A quantum Hall bilayer at total filling 1/2 of graphene's N = 2 Landau level, with bare Coulomb repulsion

Spin-polarized electrons, half in each of two infinite planes, are confined to graphene's N = 2 Landau level, at total filling ν = 1/2, with no tunnelling. Lengths are in magnetic lengths ℓ, and energies in e²/ℓ. The pair potential is v(r) = 1/r, with transform v̂(k) = 2π/k. The level's form factor is F = 1 − (3/4)x + (1/16)x², with x = k². Between the layers it is v_o = v(√(r² + d²)), for separations d = 0.3, 0.8 and 2. We bound ε, the least interaction energy per particle less the uniform mean field, in this projected model.

Bounds are rounded outwards: lower ones and their terms down, and upper ones (the trial states' energies) up. Gaps and percentages come from the printed numbers.

A particle has on average aₘ ≥ 0 partners of relative angular momentum m in its own layer, and bₘ ≥ 0 in the other. The guiding centres Rⱼ have three nonnegative structure factors s = ⟨|Σⱼσⱼ exp(ik·Rⱼ)|²⟩/N, averaged over angles. In s₊, σ = 1 and the mean density's peak is removed; in s₋, σ = ±1 by layer; and in sₓ, σ flips the layer. With [f] = ∫s f exp(−x/2) dx, x = k² and Laguerre's Lₘ(x),

aₘ = 1/2 − 2(−1)ᵐ + ([Lₘ]₊ + [Lₘ]₋)/2, bₘ = 1/2 + ([Lₘ]₊ − [Lₘ]₋)/2, [Lₘ]ₓ = (−1)ᵐ(2 − bₘ).

The last relation holds because swapping a pair's labels is, by the statistics, swapping its positions. Likewise aₘ = 0 for even m. With U_± = F²(v̂ ± v̂_o)/(8π), ε = ε₀ + ([U₊]₊ + [U₋]₋)/2, where ε₀ = −½∫(U₊ + U₋) exp(−x/2) dx = −0.35495, rounded down. Since s ≥ 0, any W ≤ U has [W] ≤ [U], and any Y ≥ 0 has [Y] ≥ 0. A certificate is a W whose moment the constraints bound from below. Interval arithmetic proves each inequality for all x > 0.

d = 0.3.
W₊ = 0.04153L₀ + 0.00343L₁ + 0.026135L₂ + 0.020935L₃ + 0.009815L₄ + 0.000775L₅ = 0.10262 − 0.16164x + 0.15558x²/2 − 0.067945x³/6 + 0.01369x⁴/24 − 0.000775x⁵/120 ≤ U₊
W₋ = 0.02239L₀ + 0.00344L₁ + 0.013725L₂ + 0.010805L₃ + 0.005465L₄ + 0.000485L₅ = 0.05631 − 0.08759x + 0.08378x²/2 − 0.037515x³/6 + 0.00789x⁴/24 − 0.000485x⁵/120 ≤ U₋
Y = 0.00002L₀ − 0.00001L₁ + 0.00002L₂ + 0.00001L₄ − 0.00001L₅ = 0.00003 − 0.00002x − 0.00002x²/2 + 0.00006x³/6 − 0.00004x⁴/24 + 0.00001x⁵/120 ≥ 0

x | 0.5 | 1 | 1.6 | 1.8 | 2 | 4 | 5.8 | 9.2
U₊ | 0.2625 | 0.0425 | 0.0005 | 0.0068 | 0.0183 | 0.1936 | 0.2400 | 0.0430
W₊ | 0.0399 | 0.0080 | 0.0004 | 0.0035 | 0.0088 | 0.1154 | 0.1756 | 0.0425
U₋ | 0.0277 | 0.0063 | 0.0001 | 0.0013 | 0.0038 | 0.0564 | 0.0831 | 0.0183
W₋ | 0.0222 | 0.0047 | −0.0001 | 0.0013 | 0.0038 | 0.0561 | 0.0830 | 0.0161
Y | 0.00002 | 8×10⁻⁶ | 3×10⁻⁶ | 4×10⁻⁶ | 6×10⁻⁶ | 0.0001 | 0.0002 | 0.0003

So [W₊]₊ + [W₋]₋ − [Y]ₓ = 0.15824 − 0.20524ν + 0.01916b₀ + 0.00687a₁ + 0.01243b₂ + 0.03174a₃ + 0.01013b₃ + 0.00436b₄ + 0.00126a₅ + 0.0003b₅, and ε ≥ −0.3550 + 0.0278 = −0.3272.

d = 0.8.
W₊ = 0.0364L₀ + 0.00195L₁ + 0.02295L₂ + 0.01925L₃ + 0.0095L₄ + 0.0011L₅ = 0.09115 − 0.1491x + 0.1487x²/2 − 0.06825x³/6 + 0.015x⁴/24 − 0.0011x⁵/120 ≤ U₊
W₋ = 0.0324L₀ + 0.00205L₁ + 0.02095L₂ + 0.01795L₃ + 0.0092L₄ + 0.0012L₅ = 0.08375 − 0.1406x + 0.142x²/2 − 0.06675x³/6 + 0.0152x⁴/24 − 0.0012x⁵/120 ≤ U₋
Y = 0.0002L₀ − 0.0001L₁ + 0.0002L₂ + 0.0001L₄ − 0.0001L₅ = 0.0003 − 0.0002x − 0.0002x²/2 + 0.0006x³/6 − 0.0004x⁴/24 + 0.0001x⁵/120 ≥ 0

x | 0.5 | 1 | 1.6 | 1.9 | 2 | 4 | 6.1 | 8.9
U₊ | 0.2275 | 0.0354 | 0.0004 | 0.0096 | 0.0146 | 0.1502 | 0.1799 | 0.0480
W₊ | 0.0338 | 0.0056 | 0.0003 | 0.0062 | 0.0091 | 0.1070 | 0.1542 | 0.0439
U₋ | 0.0627 | 0.0134 | 0.0002 | 0.0048 | 0.0075 | 0.0998 | 0.1361 | 0.0399
W₋ | 0.0298 | 0.0036 | −0.0010 | 0.0046 | 0.0074 | 0.0972 | 0.1353 | 0.0288
Y | 0.0002 | 0.0001 | 0.00003 | 0.00005 | 0.0001 | 0.0009 | 0.0020 | 0.0031

So [W₊]₊ + [W₋]₋ − [Y]ₓ = 0.1744 − 0.1823ν + 0.0042b₀ + 0.004a₁ + 0.0022b₂ + 0.0372a₃ + 0.0013b₃ + 0.0004b₄ + 0.0023a₅, and ε ≥ −0.35495 + 0.04162 = −0.31333.

d = 2.
W₊ = 0.0359L₀ + 0.0232L₂ + 0.02075L₃ + 0.01075L₄ + 0.00165L₅ = 0.09225 − 0.1599x + 0.16645x²/2 − 0.08025x³/6 + 0.019x⁴/24 − 0.00165x⁵/120 ≤ U₊
W₋ = 0.0354L₀ + 0.0231L₂ + 0.02075L₃ + 0.01075L₄ + 0.00165L₅ = 0.09165 − 0.1597x + 0.16635x²/2 − 0.08025x³/6 + 0.019x⁴/24 − 0.00165x⁵/120 ≤ U₋
Y = 0.0001L₀ ≥ 0

x | 0.5 | 1 | 1.5 | 1.7 | 1.9 | 4 | 6.4 | 6.7
U₊ | 0.1804 | 0.0277 | 0.0001 | 0.0018 | 0.0077 | 0.1273 | 0.1529 | 0.1444
W₊ | 0.0315 | 0.0030 | −0.0016 | 0.0016 | 0.0071 | 0.1168 | 0.1522 | 0.1438
U₋ | 0.1098 | 0.0211 | 0.00005 | 0.0016 | 0.0068 | 0.1227 | 0.1510 | 0.1428
W₋ | 0.0310 | 0.0025 | −0.0020 | 0.0012 | 0.0067 | 0.1162 | 0.1508 | 0.1423
Y | 0.0001 | 0.0001 | 0.0001 | 0.0001 | 0.0001 | 0.0001 | 0.0001 | 0.0001

So [W₊]₊ + [W₋]₋ − [Y]ₓ = 0.1884 − 0.1845ν + 0.0006b₀ + 0.0001b₂ + 0.0415a₃ + 0.0033a₅, and ε ≥ −0.35495 + 0.04807 = −0.30688.

Upper bounds come from Hartree–Fock states. In a coherent one every electron is in the layers' even superposition, and in a staggered one each layer has its own shifted copy of the pattern.

State | d = 0.3 | d = 0.8 | d = 2
coherent uniform occupation | −0.162 | −0.1473 | −0.1289
coherent stripes | −0.277 (period 5.6) | −0.2548 (period 5.6) | −0.2242 (period 5.6)
coherent triangular Wigner crystal | −0.258 | −0.2405 | −0.2125
coherent triangular crystal of 2-particle bubbles | −0.275 | −0.2541 | −0.2238
coherent triangular crystal of 3-particle bubbles | −0.276 | −0.2552 | −0.2247
coherent triangular crystal of 4-particle bubbles | −0.269 | −0.2487 | −0.2199
staggered stripes | −0.269 (period 10.5) | −0.2499 (period 5.8) | −0.2499 (period 5.6)
staggered triangular Wigner crystal | −0.269 | −0.2697 | −0.2697
staggered square Wigner crystal | −0.263 | −0.2658 | −0.2672
staggered square crystal of 2-particle bubbles | −0.281 | −0.2726 | −0.2621

Optimized lower bounds follow, first from the pair constraints up to a given m, and last with one group of them left out.

Constraints | d = 0.3 | d = 0.8 | d = 2 | Time
s ≥ 0 alone | −0.355 | −0.3550 | −0.3550 | –
m ≤ 1 | −0.355 | −0.3550 | −0.3550 | 0.1 s
m ≤ 3 | −0.343 | −0.3375 | −0.3367 | 0.2 s
m ≤ 5 | −0.327 | −0.3122 | −0.3065 | 0.3 s
m ≤ 7 | −0.327 | −0.3119 | −0.3065 | 0.3 s
m ≤ 11 | −0.326 | −0.3112 | −0.3062 | 0.4 s
m ≤ 15 | −0.326 | −0.3110 | −0.3058 | 0.7 s
m ≤ 19 | −0.326 | −0.3110 | −0.3057 | 0.7 s
m ≤ 19 without the statistics' zeros | −0.327 | −0.3115 | −0.3059 | –
m ≤ 18 without aₘ ≥ 0 | −0.354 | −0.3529 | −0.3528 | –
m ≤ 19 without bₘ ≥ 0 | −0.329 | −0.3125 | −0.3059 | –
m ≤ 19 without sₓ ≥ 0 | −0.326 | −0.3110 | −0.3057 | –

With gaps relative to the best trial energy:
At d = 0.3, −0.326 ≤ ε ≤ −0.281 (16%).
At d = 0.8, −0.3110 ≤ ε ≤ −0.2726 (14%).
At d = 2, −0.3057 ≤ ε ≤ −0.2697 (13%).

The first amplitudes at the relaxations' optima are uncertified, and 0 means under 0.0005.

m | 0 | 1 | 2 | 3 | 4 | 5 | 6 | 7
pseudopotential Vₘ in a layer | 0.545 | 0.400 | 0.394 | 0.346 | 0.291 | 0.244 | 0.218 | 0.199
d = 0.3, Vₘ across | 0.490 | 0.386 | 0.361 | 0.321 | 0.278 | 0.241 | 0.216 | 0.198
d = 0.3, aₘ | 0 | 0 | 0 | 0 | 0 | 1.43 | 0 | 3.29
d = 0.3, bₘ | 0 | 1.87 | 0 | 0 | 0 | 0.94 | 1.11 | 0
d = 0.8, Vₘ across | 0.418 | 0.353 | 0.321 | 0.288 | 0.257 | 0.231 | 0.210 | 0.194
d = 0.8, aₘ | 0 | 0.12 | 0 | 0 | 0 | 0 | 0 | 5.52
d = 0.8, bₘ | 0 | 1.69 | 0 | 0 | 0.87 | 1.21 | 0 | 0
d = 2, Vₘ across | 0.305 | 0.276 | 0.253 | 0.233 | 0.216 | 0.201 | 0.188 | 0.177
d = 2, aₘ | 0 | 0.11 | 0 | 0 | 0 | 0 | 0 | 5.50
d = 2, bₘ | 0 | 1.59 | 0 | 0 | 1.19 | 1.08 | 0.08 | 0